Which orbitals give the best lower bound from a few operators: 5 electrons in 5 orbitals of HOO···CH₃···SiH₃ with C 1.52 Å from O5 and 3.07 Å from Si

The reacting complex HOO···CH₃···SiH₃, with C 1.52 Å from O5 and 3.07 Å from Si, in a straight line. Bond lengths in Å: C–H4 1.08. We keep 5 electrons in 5 delocalized ROHF/6-31G orbitals of the doublet, named by their main parts, and freeze the other 38. Filled in the mean field: 1 = σ(C–O5) + σ(C–H4), 2 = σ(C–O5) − σ(C–H4). Half filled: 3 = sp(Si). Empty: 4 = σ*(C–O5), 5 = σ*(C–H4).

Let a_p and b_p remove an up and a down electron from orbital p, and E_pq = a_p†a_q + b_p†b_q. Then H = Σ h_pq E_pq + ½ Σ (pq|rs) (E_pq E_rs − δ_qr E_ps) is defined by these rounded integrals, with h_pq = h_qp and (pq|rs) = (qp|rs) = (rs|pq). Any others are set to zero. That can drop small repulsion integrals, apart from their mean field, which we add to h. With that and the rounding, this H is only a model of the active space. Energies are in millihartree.
h11 = −2623, h22 = −2311, h33 = −1093, h44 = −1732, h55 = −1464, h12 = 9, h13 = −9, h14 = −86, h15 = −100, h23 = −55, h24 = 6, h25 = 117, h34 = 110, h35 = 32, h45 = −56
(11|11) = 694, (11|22) = 470, (11|33) = 167, (11|44) = 608, (11|55) = 436, (22|22) = 596, (22|33) = 211, (22|44) = 466, (22|55) = 588, (33|33) = 399, (33|44) = 191, (33|55) = 207, (44|44) = 617, (44|55) = 444, (55|55) = 636
(12|12) = 102, (13|13) = 4, (14|14) = 139, (15|15) = 39, (23|23) = 5, (24|24) = 59, (25|25) = 133, (34|34) = 8, (35|35) = 2, (45|45) = 28
(11|12) = 86, (11|13) = 25, (11|14) = −49, (11|15) = 33, (11|23) = 31, (11|24) = −63, (11|25) = −65, (11|34) = −45, (11|35) = −11, (11|45) = 50, (22|12) = −79, (22|13) = −4, (22|14) = 43, (22|15) = 17, (22|23) = 25, (22|24) = 24, (22|25) = 3, (22|34) = −22, (22|35) = −8, (22|45) = −9, (33|12) = −16, (33|13) = −8, (33|14) = 15, (33|15) = 2, (33|23) = −15, (33|24) = 21, (33|34) = 24, (33|35) = 6, (33|45) = −7, (44|12) = 62, (44|13) = 16, (44|15) = 42, (44|23) = 24, (44|24) = −7, (44|25) = −98, (44|34) = −38, (44|35) = −11, (44|45) = 23, (55|12) = −103, (55|13) = −9, (55|14) = 79, (55|15) = 19, (55|23) = 23, (55|24) = 29, (55|25) = 30, (55|34) = −18, (55|35) = −6, (55|45) = −7
(12|13) = 17, (12|14) = −72, (12|15) = −11, (12|24) = −32, (12|25) = −30, (12|34) = −11, (12|45) = 12, (13|14) = −18, (13|15) = −3, (13|24) = −10, (13|25) = −2, (13|34) = −3, (13|45) = 3, (14|15) = 39, (14|23) = −4, (14|24) = 59, (14|25) = −15, (14|34) = 10, (14|45) = −6, (15|23) = 2, (15|24) = 9, (15|25) = −54, (15|35) = −5, (15|45) = 13, (23|24) = −6, (23|25) = −3, (23|34) = −4, (23|45) = 3, (24|25) = −20, (24|34) = 8, (24|45) = −29, (25|34) = 4, (25|35) = 8, (25|45) = −3, (34|35) = 2, (34|45) = −5, (35|45) = −2

E₀ is the lowest energy of this finite-basis H for 5 electrons with total spin 1/2. ⟨H⟩ is linear in the moments γ_pq = ⟨E_pq⟩ and Γ(pq|rs) = ⟨E_pq E_rs⟩ − δ_qr γ_ps, the spin-free one- and two-electron reduced density matrices (RDMs). As H is real, we can take the state to be real, with γ_pq = γ_qp and Γ(pq|rs) = Γ(rs|pq) = Γ(qp|sr). Minimizing ⟨H⟩ over all values of the moments that meet a chosen set of necessary conditions is a semidefinite program, and gives a lower bound (the variational 2-RDM method, or bootstrap).

Our operators are the excitations E_pq, the triplet excitations M_pq = √6 b_p†a_q, the singlet pairs S_pq = b_q a_p + b_p a_q, the triplet pairs T_pq = √6 a_q a_p, the hole pairs S† and T†, and c_p = √2 a_p and c†. The square roots only clear fractions. Averaging a state over all directions of its spin leaves γ and Γ unchanged, so we always do so, for trial states too. Then γ and Γ determine the averages of our operators' products. Normal ordering gives
⟨E_pq†E_rs⟩ = δ_pr γ_qs + Γ(qp|rs)
⟨M_pq†M_rs⟩ = 3δ_pr γ_qs − Γ(qp|rs) − 2Γ(qs|rp)
⟨S_pq†S_rs⟩ = Γ(pr|qs) + Γ(ps|qr)
⟨T_pq†T_rs⟩ = Γ(pr|qs) − Γ(ps|qr)
For holes, add 2δ_pq w_rs + 2δ_rs w_pq − δ_ps w_rq − δ_rq w_ps to each Γ(pq|rs), where w = δ − γ.

The N-representability conditions that we impose are:
- Sum rules, two for the number of electrons and one for the total spin: Σ γ_pp = 5, Σ_r Γ(pq|rr) = 4γ_pq and Σ Γ(pq|qp) = −4.
- Box bounds: 0 ≤ γ_pp ≤ 2, 0 ≤ Γ(pp|qq) ≤ 4, and any other γ is within ±1 and Γ within ±2.
- ⟨A†A⟩ ≥ 0 for each single operator A above.
- The square O†O has ⟨O†O⟩ ≥ 0 for every real combination O of the operators in a chosen basis, so that their moment matrix ⟨A†B⟩ is positive semidefinite. It has a block for each type of operator, and the constant 1 counts as type E. Complete blocks give the P (S, T), Q (S†, T†) and G (E, M) conditions.

This H is small enough to diagonalize, so we do that first. To make a trial state, we take the main kets of the exact lowest state, and optimize and round their amplitudes. This trial state, which we don't normalize, gives an upper bound. In its kets, pq creates the singlet pair a_p†b_q† + a_q†b_p†, pp creates a_p†b_p†, and a lone p creates a_p†.
ψ = 200|11 22 3⟩ − 15|11 55 3⟩ − 15|22 44 3⟩ − 8|11 44 3⟩ + 8|12 44 3⟩ − 6|12 55 3⟩ − 4|22 45 3⟩ + 3|11 45 3⟩ − 3|22 55 3⟩ − 2|11 34 2⟩ + 2|14 22 3⟩ − 2|22 33 4⟩ + 2|22 44 1⟩ + 2|44 55 3⟩ − |11 33 4⟩ + |11 44 2⟩ + |11 55 2⟩ + |12 33 4⟩ + |14 25 3⟩
Its energy is U ≈ −7282.285, and its correlation energy, counted from its first ket, is 34. The orbitals hold 1.98, 1.98, 1.00, 0.02 and 0.02 electrons. By the gap we mean U minus the lower bound, and by a gain or loss a rise or fall of the lower bound. We also solve with complete blocks beforehand, and use that bound and E₀ to judge our progress and decide when to stop.

We start with these operators in the basis:
Complete blocks: S, T
The bound is then −8238.

A complete block is the same condition in any orbitals, but a few operators are not, and nor are the box bounds. We add up to 32 operators in these orbitals, and then start again in atom-centred orbitals that span the same space. To set that budget, we made a first run in each set of orbitals, not shown here. Each could go past 15 operators while its gap was still large, but had to stop once it had 27 or more. They added 33 and 32 respectively, and both were cut off with their gaps still large. We took the smallest number, but at least 15. At each step we look for single operators or small groups that would rule out the current minimizer, and shortlist them, mainly by cheap estimates that use ψ. We try each candidate by solving again, and keep the one that raises the bound most per operator. Those that we show or work through are picked afterwards: the winner, and a sample that favours large gains and violations. Choices are made before rounding, and ties or very near ties are broken arbitrarily. Gains, losses and computed bounds follow from the rounded gaps, so a very small gain or loss shows as zero. Moments, matrix entries, weights and other diagnostics are each rounded from unrounded values, so they can disagree in the last digits, or show as zero when small. Numbers are computed in floating point unless they are called proved. Proved bounds are rounded outwards, and the windows between them come from the printed numbers, as do percentages. By the minimizer we mean the optimal moments, taken near their analytic centre if they aren't unique.

The dual solution is a certificate: it writes ⟨H⟩ as the bound plus nonnegative terms, such as weighted squares. A term's slack is its value in ψ, so the slacks add up to the gap and show where the bound, or ψ, falls short. In a tight certificate, an operator's square can therefore have a large weight only if the operator nearly annihilates ψ. A certificate's split into squares isn't unique, so squares that we quote in different places can come from different splits. If a square averages to −v at the minimizer, forcing it up to zero should raise the bound by about kv²/2, where k is its stiffness. A new operator often gains more than that, since it allows other squares too. One extra solve gives the stiffness of every square: 1/k = gᵀ(∇²Φ)⁻¹g, where g is the gradient of that average with respect to the independent moments, and Φ = −μ Σ log det is the interior-point solver's barrier, summed over the blocks and scalar inequalities, at the central path's point with μ = gap/200.

Step 1. The gap is 956. We try 22 candidates, and show 11.
(a) The minimizer has Γ(12|42) = 0.58 (0.00 in ψ; coefficient −64 in ⟨H⟩). For A = S14† and B = S22†,
⟨A†A⟩ = 2 − γ11 − γ44 + Γ(11|44) + Γ(14|41) = 0
⟨A†B⟩ = 2Γ(12|42) = 1.16, ⟨B†B⟩ = 4 − 4γ22 + 2Γ(22|22) = 0.00
So O = A − B has ⟨O†O⟩ = −2.3, against 0.03 in ψ.
Adding S14† and S22† would give the enlarged matrix the lowest eigenvalue −1.2, whose eigenvector's square has stiffness 220, which suggests a gain of 158. They gain 67.
(b) The minimizer has Γ(12|12) = −1.99 (0.01 in ψ; coefficient 102 in ⟨H⟩). For A = S11† and B = S22†,
⟨A†A⟩ = 4 − 4γ11 + 2Γ(11|11) = 0
⟨A†B⟩ = 2Γ(12|12) = −3.99, ⟨B†B⟩ = 4 − 4γ22 + 2Γ(22|22) = 0.00
So O = A + B has ⟨O†O⟩ = −8.0, against 0.09 in ψ.
Adding S11† and S22† would give eigenvalue −4.0 and stiffness 200, so we expect 1600, except that a gain can't exceed the gap. They gain 267.
(c) The minimizer has Γ(12|22) = 1.41 (−0.01 in ψ; coefficient −158 in ⟨H⟩), γ22 = 2.00, Γ(11|22) = 3.99, Γ(12|21) = −2.00 and Γ(22|22) = 1.99. For O = M12 + M22,
⟨O†O⟩ = [3γ22 − 2Γ(11|22) − Γ(12|21)] + [3γ22 − 3Γ(22|22)] − 6Γ(12|22) = 0.02 + 0.03 − 8.46 = −8.41, against 0.09 in ψ.
Adding M12 and M22 would give eigenvalue −4.2 and stiffness 70, so we expect 617. They gain 319.
Gains from other candidates: E12 and E21 → 261; M11 and M12 → 251; M11, M12 and M22 → 366; M11 and M21 → 264; M12 and M21 → 264; M12 and M24 → 67; M21 and M22 → 260; S11† and S24† → 86.
We keep M12 and M22. Since M12 puts an electron into the nearly full σ(C–O5) + σ(C–H4), it nearly annihilates ψ, and its square averages to only 0.041 there. The new certificate has M12 in the square of M12 + 0.68 M22, with weight 60.

Step 2. The gap is 637. We try 28 candidates, and show 8.
Terms with most slack, taking at most one from each block: the square of S12 + 0.95 S11 − 0.85 S14 + 0.57 S22 + … with weight 52 has 325; the square of T24 − 0.51 T12 + 0.46 T15 + 0.42 T45 + … with weight 53 has 90.
(a) The minimizer has Γ(11|12) = −0.94 (0.00 in ψ; coefficient 172 in ⟨H⟩), γ11 = 1.98, γ12 = 0.01, γ22 = 1.97, Γ(11|11) = 1.96, Γ(11|22) = 3.91 and Γ(12|21) = −1.97. For O = M11 − M12,
⟨O†O⟩ = [3γ11 − 3Γ(11|11)] + [3γ22 − 2Γ(11|22) − Γ(12|21)] − 2[3γ12 − 3Γ(11|12)] = 0.06 + 0.06 − 5.70 = −5.58, against 0.09 in ψ.
Adding M11 would give eigenvalue −2.8 and stiffness 18, so we expect 71. It gains 47.
(b) The minimizer has Γ(12|13) = −0.78 (0.00 in ψ; coefficient 34 in ⟨H⟩), Γ(11|33) = 1.50 and Γ(13|31) = −0.75. For O = M12 − 0.5 M31,
⟨O†O⟩ = [3γ22 − 2Γ(11|22) − Γ(12|21)] + 0.25[3γ11 − 2Γ(11|33) − Γ(13|31)] + 3Γ(12|13) = 0.06 + 0.92 − 2.34 = −1.36, against 0.79 in ψ.
Adding M31 would give eigenvalue −1.1 and stiffness 20, so we expect 12. It gains 16.
(c) The minimizer has Γ(12|12) = −1.45 (0.01 in ψ; coefficient 102 in ⟨H⟩) and Γ(11|12) = −0.94 (0.00 in ψ; coefficient 172 in ⟨H⟩). For A = S11†, B = S22† and C = S12†,
⟨A†A⟩ = 4 − 4γ11 + 2Γ(11|11) = 0.02
⟨A†B⟩ = 2Γ(12|12) = −2.90, ⟨B†B⟩ = 4 − 4γ22 + 2Γ(22|22) = 0
⟨A†C⟩ = −2γ12 + 2Γ(11|12) = −1.89, ⟨B†C⟩ = −2γ12 + 2Γ(12|22) = 0.03, ⟨C†C⟩ = 2 − γ11 − γ22 + Γ(11|22) + Γ(12|21) = 0
So O = A + 0.8B + 0.5C has ⟨O†O⟩ = −6.5, against 0.08 in ψ.
Adding S11†, S12† and S22† would give eigenvalue −3.4 and stiffness 40, so we expect 231. They gain 229.
Gains from other candidates: E12 and E21 → 73; M14 → 44; M15 → 16; M21 → 72; M23 → 20.
We keep S11†, S12† and S22†. Since S22† puts an electron into the nearly full σ(C–O5) − σ(C–H4), it nearly annihilates ψ, and its square averages to only 0.031 there. The new certificate has S22† in the square of S22† − 0.45 S12† + 0.45 S11†, with weight 47, and its cross terms with S22† supply 84 of the coefficient 102 of Γ(12|12) in ⟨H⟩.

Step 3. The gap is 408. We try 41 candidates, and show 12.
Terms with most slack: the square of S14 − 0.48 S12 − 0.46 S44 + 0.43 S24 + … with weight 113 has 111; the square of T24 − 0.65 T12 + 0.47 T15 + 0.44 T45 + … with weight 40 has 109.
(a) The minimizer has Γ(11|13) = −0.64 (0.00 in ψ; coefficient 50 in ⟨H⟩), γ13 = 0.34 (0.00 in ψ; coefficient −18 in ⟨H⟩), γ11 = 1.95, γ33 = 0.72, Γ(11|11) = 1.91, Γ(11|33) = 1.43 and Γ(13|31) = −0.70. For O = M11 − M13,
⟨O†O⟩ = [3γ11 − 3Γ(11|11)] + [3γ33 − 2Γ(11|33) − Γ(13|31)] − 2[3γ13 − 3Γ(11|13)] = 0.12 + 0.00 − 5.88 = −5.76, against 0.05 in ψ.
Adding M11 and M13 would give eigenvalue −3.1 and stiffness 14, so we expect 67. They gain 45, and separately they gain 0 and 10.
(b) The minimizer has Γ(12|41) = 1.31 (−0.01 in ψ; coefficient −144 in ⟨H⟩). For A = S12† and B = S14†,
⟨A†A⟩ = 2 − γ11 − γ22 + Γ(11|22) + Γ(12|21) = 0.02
⟨A†B⟩ = −γ24 + Γ(11|24) + Γ(12|41) = 0.89, ⟨B†B⟩ = 2 − γ11 − γ44 + Γ(11|44) + Γ(14|41) = 0
So O = A − B has ⟨O†O⟩ = −1.8, against 0.01 in ψ.
Adding S14† would give eigenvalue −1.3 and stiffness 110, so we expect 93. It gains 84.
Gains from other candidates: E11, E13 and E22 → 41; M11, M13 and M21 → 51; M11 and M24 → 50; M14 → 40; M15 → 19; M42 → 13; S13† → 48; S24† → 21; S34† → 2; T12† and T23† → 28.
We keep S14†, which puts a singlet pair into σ(C–O5) + σ(C–H4) and σ*(C–O5).

Step 4. The gap is 324. We try 39 candidates.
The off-diagonal moments that lower the minimizer's energy most, relative to ψ, are Γ(11|25) = 0.73 (0.00 in ψ; coefficient −130 in ⟨H⟩), Γ(14|22) = −0.65 (0.04 in ψ; coefficient 86 in ⟨H⟩) and Γ(12|24) = 0.79 (−0.02 in ψ; coefficient −64 in ⟨H⟩).
As a check, we then solve for each operator not yet in block M, with these gains: M11 → 1; M13 → 17; M14 → 17; M15 → 35; M21 → 0; M23 → 2; M24 → 1; M25 → 4; M31 → 19; M32 → 9; M33 → 2; M34 → 1; M35 → 3; M41 → 4; M42 → 1; M43 → 1; M44 → 1; M45 → 1; M51 → 2; M52 → 0; M53 → 0; M54 → 1; M55 → 1.
And for each not yet in block S†: S13† → 66; S15† → 20; S23† → 27; S24† → 33; S25† → 14; S33† → 4; S34† → 14; S35† → 2; S44† → 21; S45† → 1; S55† → 11.
The best of these is also the best of our candidates. We keep S13†, which puts a singlet pair into σ(C–O5) + σ(C–H4) and sp(Si).

Step 5. The gap is 257.9. We try 39 candidates, and show 8.
Slack in each block or other part of the certificate, leaving out any that rounds to zero: box bounds 2, single operators 3, M 1, S 143, S† 6, T 103.
Terms with most slack: the square of T24 + 0.59 T15 + 0.54 T45 + 0.5 T25 + … with weight 42 has 68; the square of S24 − 0.93 S44 + 0.61 S14 − 0.6 S11 + … with weight 42 has 67.
(a) The minimizer has Γ(12|14) = 0.32 (0.00 in ψ; coefficient −144 in ⟨H⟩), γ11 = 1.89, γ22 = 1.92, γ44 = 0.12, Γ(11|11) = 1.79, Γ(22|44) = 0.23 and Γ(24|42) = −0.09. For O = S11† − S24†,
⟨O†O⟩ = [4 − 4γ11 + 2Γ(11|11)] + [2 − γ22 − γ44 + Γ(22|44) + Γ(24|42)] − 4Γ(12|14) = 0.02 + 0.10 − 1.28 = −1.16, against 0.04 in ψ.
Adding S24† would give eigenvalue −0.66 and stiffness 130, so we expect 28. It gains 29.7.
(b) The minimizer has Γ(12|13) = −0.63 (0.00 in ψ; coefficient 34 in ⟨H⟩). For A = S11† and B = S23†,
⟨A†A⟩ = 4 − 4γ11 + 2Γ(11|11) = 0.04
⟨A†B⟩ = 2Γ(12|13) = −1.25, ⟨B†B⟩ = 2 − γ22 − γ33 + Γ(22|33) + Γ(23|32) = 0
So O = A + B has ⟨O†O⟩ = −2.5, against 0.04 in ψ.
Adding S23† would give eigenvalue −1.3 and stiffness 25, so we expect 21. It gains 17.6.
(c) The minimizer has Γ(11|25) = 0.77 (0.00 in ψ; coefficient −130 in ⟨H⟩), γ25 = 0.10, γ55 = 0.13, Γ(11|22) = 3.76, Γ(11|55) = 0.18, Γ(12|21) = −1.89, Γ(12|51) = −0.27 and Γ(15|51) = −0.02. For O = M12 + M15,
⟨O†O⟩ = [3γ22 − 2Γ(11|22) − Γ(12|21)] + [3γ55 − 2Γ(11|55) − Γ(15|51)] + 2[3γ25 − 2Γ(11|25) − Γ(12|51)] = 0.13 + 0.05 − 1.94 = −1.76, against 0.05 in ψ.
Adding M15 would give eigenvalue −1.3 and stiffness 44, so we expect 37. It gains 36.2.
Gains from other candidates: E21 and E24 → 27.2; M13, M21 and M31 → 25.8; M31 → 8.0; S44† → 17.7; T12† and T24† → 30.4.
We keep M15, which moves an electron from σ*(C–H4) to σ(C–O5) + σ(C–H4) and flips its spin.

Step 6. The gap is 221.7. We try 37 candidates, and show 11.
(a) The minimizer has Γ(22|23) = −0.61 (0.00 in ψ; coefficient 50 in ⟨H⟩), γ22 = 1.92, Γ(22|22) = 1.86, Γ(22|33) = 1.80 and Γ(23|32) = −0.90. For O = M22 − 0.5 M32,
⟨O†O⟩ = [3γ22 − 3Γ(22|22)] + 0.25[3γ22 − 2Γ(22|33) − Γ(23|32)] + 3Γ(22|23) = 0.18 + 0.77 − 1.83 = −0.88, against 0.76 in ψ.
Adding M32 would give eigenvalue −1.2 and stiffness 9.0, so we expect 6.5. It gains 6.9.
(b) The minimizer has Γ(12|14) = 0.33 (0.00 in ψ; coefficient −144 in ⟨H⟩), γ11 = 1.88, γ44 = 0.12, Γ(11|11) = 1.80, Γ(22|44) = 0.23 and Γ(24|42) = −0.08. For O = S11† − S24†,
⟨O†O⟩ = [4 − 4γ11 + 2Γ(11|11)] + [2 − γ22 − γ44 + Γ(22|44) + Γ(24|42)] − 4Γ(12|14) = 0.08 + 0.11 − 1.32 = −1.13, against 0.04 in ψ.
Adding S24† would give eigenvalue −0.65 and stiffness 160, so we expect 34. It gains 30.1.
Gains from other candidates: E21 and E24 → 24.3; M13 and M21 → 20.9; M25 → 3.7; M35 → 1.0; M44 → 1.1; S15† → 10.4; S23† → 19.9; S55† → 10.7; T12† and T24† → 28.5.
We keep S24†, which puts a singlet pair into σ(C–O5) − σ(C–H4) and σ*(C–O5).

In tables, O combines the new operators, and perhaps some already in the basis, so that its square has a negative average at the minimizer.

Steps 7 to 20, showing only what we keep:
step | gap | add | O | ⟨O†O⟩ | in ψ | gain
7 | 191.6 | S23† | S11† + S23† | −2.7 | 0.04 | 21.2
8 | 170.4 | S33† | S23† − S33† | −2.7 | 0.01 | 34.2
9 | 136.2 | S44† | S11† + 0.6 S12† + 0.2 S44† | −0.18 | 0.044 | 15.4
10 | 120.8 | S15† | S15† − S22† | −0.70 | 0.047 | 16.2
11 | 104.6 | T12†, T24†, T25† | T12† − 0.9 T24† − 0.6 T25† | −2.1 | 0.05 | 31.6
12 | 73.0 | S55† | S22† − 0.6 S12† + 0.2 S55† | −0.15 | 0.048 | 9.8
13 | 63.2 | S45† | S11† − 0.7 S22† + 0.3 S45† | −0.15 | 0.13 | 5.3
14 | 57.9 | T15† | T15† − 0.9 T12† | −0.31 | 0.048 | 5.2
15 | 52.7 | T14† | T14† − 0.9 T12† | −0.62 | 0.010 | 5.1
16 | 47.6 | S34† | S11† − 0.4 S34† | −0.15 | 0.17 | 5.5
17 | 42.1 | T45† | T12† − 0.8 T15† − 0.2 T45† | −0.12 | 0.24 | 4.5
18 | 37.6 | T13† | T14† − 0.8 T13† | −0.30 | 0.023 | 3.3
19 | 34.3 | T34† | T12† − 0.2 T34† − 0.1 T45† | −0.10 | 0.17 | 1.4
20 | 32.9 | T35† | T12† − 0.2 T35† − 0.1 T45† | −0.083 | 0.17 | 1.7

Step 21. The gap is 31.2. We try 48 candidates, and show 5.
Slack by part: single operators 0.7, M 0.4, S 8.1, S† 6.5, T 8.3, T† 7.2.
Off the diagonal, the energy is lowered most by Γ(14|25) = 0.37 (0.02 in ψ; coefficient −30 in ⟨H⟩), Γ(25|25) = −0.21 (−0.15 in ψ; coefficient 133 in ⟨H⟩), γ34 = −0.04 (0.00 in ψ; coefficient 220 in ⟨H⟩) and Γ(11|25) = 0.06 (0.00 in ψ; coefficient −130 in ⟨H⟩).
Gains from some candidates: E13, E25, E41 and E52 → 3.5; M21 → 0.2; M35 → 0.2; S25† → 0.8; T23† → 0.8.
A larger group can help where its members can't. So when progress is slow, we may also add many of a block's operators at once, and repeatedly drop those that the certificate needs least. Of the groups along the way that are small enough for one step (never over 14) and keep over 15% of the gain that the pruning starts with, we take the one that gains most per operator. Blocks that are hardly violated or lack fewer than four operators are left out. A dash means that the operators added gain too little to be worth pruning, or that pruning left no such group.
block | lowest eigenvalue if complete | missing operators | gain from all | group left by pruning | its gain | per operator
E | −0.28 | 26 | 25.2 | E14, E24, E25, E41, E42, E52 | 6.9 | 1.2
M | −0.20 | 22 | 4.5 | M35, M55 | 0.7 | 0.35
We keep E14, E24, E25, E41, E42 and E52.

Step 22, showing only what we keep:
step | gap | add | O | ⟨O†O⟩ | in ψ | gain
22 | 24.32 | E55 | E14 + 0.6 E24 + 0.5 E55 + 0.14 E41 + 0.1 E42 | −0.012 | 0.017 | 1.49

At step 19 we also tried adding many operators at once and pruning them, but got no better small group. With 32 operators added, the bound is −7305.12 and the gap is 22.83.

The sum-of-squares certificate for the conditions that we chose, rounded to rational numbers and verified in exact arithmetic, proves E₀ ≥ −7305.12. These are some of its main squares:
weight | operator | slack
141 | S55 + 0.12 S15 + 0.11 S22 − 0.09 S12 + … | 1.3
104 | S11† + 0.36 S22† − 0.29 S24† + 0.24 S15† + … | 2.1
98 | E14 + 0.73 E24 − 0.42 E25 + 0.4 E55 + … | 2.3
To see why S55 and S22 go together, note that S55|11 55 3⟩ = S22|11 22 3⟩. These kets have amplitudes −15 and 200 in ψ, so they cancel in S55 + 0.075 S22. Its square averages to 0.0081 in ψ, against 0.030 for S55 alone.

With the trial state, we have proved −7305.12 ≤ E₀ ≤ −7282.28, a window of 22.84, or 67% of ψ's correlation energy. Our earlier diagonalization gave E₀ ≈ −7282.60, so the lower bound is off by 22.52 and the upper by 0.32.

Now take atom-centred orbitals. In terms of the first set of orbitals χ, they are:
1 = sp(C→O5) ≈ 0.53χ1 + 0.23χ2 − 0.08χ3 + 0.81χ4 + 0.08χ5
2 = sp(O5→C) ≈ 0.74χ1 + 0.34χ2 + 0.10χ3 − 0.57χ4 − 0.08χ5
3 = sp(C→H4) ≈ 0.32χ1 − 0.68χ2 − 0.08χ4 + 0.65χ5
4 = s(H4) ≈ 0.26χ1 − 0.60χ2 + 0.08χ4 − 0.75χ5
5 = sp(Si) ≈ −0.05χ2 + 0.99χ3 + 0.12χ4
The integrals are rounded afresh, so E₀ may change a little:
h11 = −2099, h22 = −2223, h33 = −2121, h44 = −1706, h55 = −1074, h12 = −403, h13 = −130, h14 = −39, h15 = 28, h23 = −60, h24 = −17, h25 = −10, h34 = −432, h35 = −1, h45 = −18
(11|11) = 725, (11|22) = 482, (11|33) = 635, (11|44) = 378, (11|55) = 197, (22|22) = 1010, (22|33) = 366, (22|44) = 266, (22|55) = 139, (33|33) = 797, (33|44) = 496, (33|55) = 212, (44|44) = 830, (44|55) = 205, (55|55) = 407
(12|12) = 13, (13|13) = 67, (14|14) = 5, (15|15) = 2, (23|23) = 2, (34|34) = 14
(11|12) = 20, (11|13) = 34, (11|14) = 10, (11|15) = 21, (11|23) = 3, (11|34) = −15, (22|12) = 6, (22|13) = 37, (22|14) = 11, (22|15) = 12, (22|23) = −17, (22|24) = −3, (22|25) = −5, (22|34) = −6, (33|12) = −2, (33|13) = 22, (33|14) = 2, (33|15) = 17, (33|23) = 8, (33|34) = 6, (33|35) = −10, (33|45) = −2, (44|13) = 18, (44|14) = −18, (44|15) = 2, (44|23) = 5, (44|34) = 28, (44|35) = −4, (44|45) = −5, (55|12) = −4, (55|13) = −15, (55|14) = −6, (55|15) = −4, (55|23) = 4, (55|34) = 3, (55|35) = 2
(12|13) = 8, (13|14) = −2, (13|15) = 3, (13|23) = −4, (13|34) = 4, (13|35) = 2, (13|45) = −2, (14|34) = −2

As before, we first diagonalize H, solve with complete blocks, and make a trial state:
ψ = 100|22 33 5⟩ + 98|22 34 5⟩ + 84|12 34 5⟩ + 79|12 33 5⟩ + 66|22 44 5⟩ + 59|12 44 5⟩ + 44|11 34 5⟩ + 39|11 33 5⟩ + 33|11 44 5⟩ − 15|22 34 1⟩ − 14|22 33 1⟩ + 12|11 34 2⟩ + 11|11 33 2⟩ − 11|22 44 1⟩ + 10|11 44 2⟩ − 5|22 55 3⟩ + 5|33 55 2⟩ − 4|11 22 5⟩ − 4|12 55 3⟩ − 4|24 33 5⟩ + 4|34 55 2⟩ − 3|11 24 5⟩ − 3|12 55 4⟩ + 3|13 24 5⟩ − 3|22 55 4⟩ + 3|33 55 1⟩ − 2|11 23 5⟩ − 2|11 55 3⟩ − 2|14 33 5⟩ + 2|34 55 1⟩
Its energy is U ≈ −7277.370, and its correlation energy, counted from the determinant of its most occupied natural orbitals, is 34. The orbitals hold 0.70, 1.32, 1.13, 0.87 and 0.99 electrons, each rounded separately.

With the same starting basis, the bound is −8132.

Steps 1 to 17, showing only what we keep:
step | gap | add | O | ⟨O†O⟩ | in ψ | gain
1 | 855 | S12†, S22† | S12† + S22† | −3.8 | 0.24 | 236
2 | 619 | S34†, S44† | S34† + S44† | −3.8 | 0.01 | 137
3 | 482 | T12†, T23† | T12† − 0.8 T23† | −2.9 | 0.53 | 101
4 | 381 | T14† | T12† + 0.8 T14† − 0.7 T23† | −2.7 | 0.35 | 51
5 | 330 | S23† | S23† + 0.8 S22† + 0.7 S12† | −2.2 | 0.39 | 49
6 | 281.0 | S13†, S33† | S33† + 0.8 S13† + 0.6 S34† | −2.5 | 0.34 | 73.2
7 | 207.8 | T25† | T12† + 0.7 T25† | −1.0 | 0.45 | 33.6
8 | 174.2 | S11† | S11† + 0.9 S12† | −0.95 | 0.10 | 25.2
9 | 149.0 | T13† | T13† + 0.7 T14† | −1.2 | 0.12 | 39.9
10 | 109.1 | S14† | S13† + 0.9 S14† | −0.73 | 0.024 | 20.3
11 | 88.8 | S45† | S33† − 0.8 S45† + 0.6 S34† | −1.3 | 0.36 | 21.1
12 | 67.7 | S15† | S22† + 0.9 S15† − 0.7 S11† | −0.78 | 0.53 | 11.3
13 | 56.4 | S55† | S55† − 0.5 S15† | −0.29 | 0.029 | 6.3
14 | 50.1 | T34† | T34† + 0.8 T23† + 0.7 T13† | −0.62 | 0.077 | 3.9
15 | 46.2 | S35† | S35† + 0.9 S45† | −0.53 | 0.017 | 2.3
16 | 43.9 | M33, M34 | M34 − 0.5 M33 | −0.18 | 0.074 | 4.7
17 | 39.2 | S24† | S22† + S24† + 0.5 S12† + 0.5 S14† | −0.58 | 0.047 | 1.8

Step 18. The gap is 37.4. We try 31 candidates, and show 8.
(a) The minimizer has Γ(11|22) = 0.672 (0.56 in ψ), Γ(12|21) = 0.62 (0.51 in ψ; coefficient 13 in ⟨H⟩), γ11 = 0.729, Γ(11|11) = 0.13 and Γ(11|12) = 0.271. For O = M21 + 0.4 M11,
⟨O†O⟩ = [3γ11 − 2Γ(11|22) − Γ(12|21)] + 0.16[3γ11 − 3Γ(11|11)] − 2.4Γ(11|12) = 0.223 + 0.288 − 0.650 = −0.139, against 0.033 in ψ.
Adding M11 and M21 would give eigenvalue −0.12 and stiffness 410, so we expect 3.0. They gain 3.2, and separately they gain 0.1 and 0.5.
(b) The minimizer has Γ(25|52) = −0.80 (−0.65 in ψ; coefficient 0 in ⟨H⟩) and Γ(22|55) = 1.23 (1.29 in ψ). For A = S25† and B = S15†,
⟨A†A⟩ = 2 − γ22 − γ55 + Γ(22|55) + Γ(25|52) = 0.16
⟨A†B⟩ = −γ12 + Γ(12|55) + Γ(15|52) = −0.49, ⟨B†B⟩ = 2 − γ11 − γ55 + Γ(11|55) + Γ(15|51) = 0.71
So O = A + 0.6B has ⟨O†O⟩ = −0.17, against 0.024 in ψ.
Adding S25† would give eigenvalue −0.27 and stiffness 14, so we expect 0.5. It gains 1.9.
(c) The minimizer has Γ(25|52) = −0.80 (−0.65 in ψ; coefficient 0 in ⟨H⟩), Γ(25|33) = −0.25 (0.05 in ψ; coefficient 0 in ⟨H⟩), γ33 = 1.13, γ55 = 0.99, Γ(15|33) = −0.28, Γ(15|51) = −0.27, Γ(15|52) = −0.49 and Γ(33|33) = 0.50. For O = E25 + 0.6 E15 + 0.2 E33,
⟨O†O⟩ = [γ55 + Γ(25|52)] + 0.36[γ55 + Γ(15|51)] + 0.04[γ33 + Γ(33|33)] + 1.2Γ(15|52) + 0.4Γ(25|33) + 0.24Γ(15|33) = 0.19 + 0.26 + 0.07 − 0.59 − 0.10 − 0.07 = −0.24, against 0.079 in ψ.
Adding E15, E25 and E33 would give eigenvalue −0.17 and stiffness 57, so we expect 0.8. They gain 2.5.
Gains from other candidates: M12 → 0.3; M12 and M22 → 2.7; M51 → 0.7; T24† and T35† → 2.0; T35† → 1.5.
We keep S25†, which puts a singlet pair into sp(O5→C) and sp(Si). The operator S25† + 0.7 S15† puts an electron into the bonding combination of sp(O5→C) and sp(C→O5), φ2 + 0.7φ1 (where φ_p is orbital p), which already holds 1.98 electrons. So its square averages to only 0.016 in ψ, against 0.34 for S25† alone. The new certificate has S25† in the square of S25† + 0.7 S15† − 0.15 S23† + 0.06 S35† + …, with weight 21, and its cross terms with S25† supply 2.4 of the coefficient 8 of Γ(23|55) in ⟨H⟩.

Step 19. The gap is 35.5. We try 33 candidates, and show 9.
Slack by part: M 0.4, S 9.6, S† 9.2, T 10.4, T† 5.9.
Terms with most slack: the square of T13 − 0.38 T14 − 0.32 T23 − 0.18 T34 + … with weight 71 has 7; the square of T13† + 0.69 T23† − 0.47 T12† + 0.28 T14† + … with weight 48 has 5; the square of S22† + 0.86 S12† + 0.43 S11† + 0.25 S34† + … with weight 91 has 3.4.
(a) The minimizer has Γ(25|33) = −0.18 (0.05 in ψ; coefficient 0 in ⟨H⟩) and Γ(11|33) = 0.61 (0.77 in ψ). For A = T23†, B = T13† and C = T35†,
⟨A†A⟩ = 6 − 3γ22 − 3γ33 + Γ(22|33) − Γ(23|32) = 1.19
⟨A†B⟩ = −3γ12 + Γ(12|33) − Γ(13|32) = −1.27, ⟨B†B⟩ = 6 − 3γ11 − 3γ33 + Γ(11|33) − Γ(13|31) = 1.37
⟨A†C⟩ = 3γ25 + Γ(23|35) − Γ(25|33) = 0.46, ⟨B†C⟩ = 3γ15 + Γ(13|35) − Γ(15|33) = 0.04, ⟨C†C⟩ = 6 − 3γ33 − 3γ55 + Γ(33|55) − Γ(35|53) = 1.40
So O = A + 0.9B − 0.3C has ⟨O†O⟩ = −0.16, against 0.25 in ψ.
Adding T35† would give eigenvalue −0.12 and stiffness 170, so we expect 1.2. It gains 2.1.
(b) The minimizer has Γ(11|22) = 0.66 (0.56 in ψ), γ22 = 1.287 (1.316 in ψ), Γ(12|21) = 0.61 (0.51 in ψ; coefficient 13 in ⟨H⟩), Γ(12|22) = 0.653 and Γ(22|22) = 0.685. For O = M12 + M22,
⟨O†O⟩ = [3γ22 − 2Γ(11|22) − Γ(12|21)] + [3γ22 − 3Γ(22|22)] − 6Γ(12|22) = 1.931 + 1.806 − 3.918 = −0.181, against 0.075 in ψ.
Adding M12 and M22 would give eigenvalue −0.089 and stiffness 550, so we expect 2.2. They gain 2.3, and separately they gain 0.0 and 0.0.
Gains from other candidates: M12, M22 and M52 → 3.4; M21, M22 and M25 → 3.0; M51 → 0.8; M52 → 1.0; T15† → 0.1; T24† and T45† → 2.4; T45† → 1.6.
We keep T35†, which puts a triplet pair into sp(C→H4) and sp(Si).

Step 20. The gap is 33.4. We try 31 candidates, and show 7.
Off the diagonal, the energy is lowered most by γ15 = −0.141 (−0.111 in ψ; coefficient 56 in ⟨H⟩), Γ(15|33) = −0.17 (−0.13 in ψ; coefficient 34 in ⟨H⟩) and γ13 = 0.022 (0.018 in ψ; coefficient −260 in ⟨H⟩).
Gains from some candidates: E11, E21, E22 and E44 → 5.3; E21, E22 and E33 → 3.2; E35 and E45 → 0.2; M11 and M21 → 1.9; M12 and M22 → 1.8; T24† → 0.5; T45† → 0.1.
We again try pruning whole blocks.
block | lowest eigenvalue if complete | missing operators | gain from all | group left by pruning | its gain | per operator
E | −0.25 | 26 | 26.9 | E11, E12, E21, E22, E33, E34, E43, E44 | 19.5 | 2.4
M | −0.10 | 23 | 5.9 | M11, M21 | 1.9 | 1.0
We keep E11, E12, E21, E22, E33, E34, E43 and E44.

With 32 operators added, the bound is −7291.22 and the gap is 13.85.

The sum-of-squares certificate for the conditions that we chose, rounded to rational numbers and verified in exact arithmetic, proves E₀ ≥ −7291.23. These are some of its main squares:
weight | operator | slack
151 | E22 − 0.85 E21 − 0.61 E11 + 0.45 E12 + … | 0.7
120 | E44 + 0.82 E34 − 0.64 E33 − 0.5 E43 + … | 0.5
93 | S34 − 0.74 S33 − 0.45 S44 + 0.14 S14 + … | 0.2
The operator E22 − 1.4 E21 takes an electron from the antibonding combination of sp(O5→C) and sp(C→O5), φ2 − 1.4φ1, which holds only 0.04 electrons. So its square averages to only 0.10 in ψ, against 2.1 for E22 alone.

With the trial state, we have proved −7291.23 ≤ E₀ ≤ −7277.36, a window of 13.87, or 41% of ψ's correlation energy. Our earlier diagonalization gave E₀ ≈ −7278.13, so the lower bound is off by 13.10 and the upper by 0.77.

Each set of orbitals has its own trial state, and complete blocks would leave them gaps of 2.175 and 2.587. So to compare them, we give how far each gap is above that:
operators added, at most | delocalized orbitals | atom-centred orbitals
0 | 954 | 852
6 | 322 | 378
13 | 102.4 | 106.5
19 | 50.5 | 41.3
26 | 29.0 | 30.8
32 | 20.65 | 11.26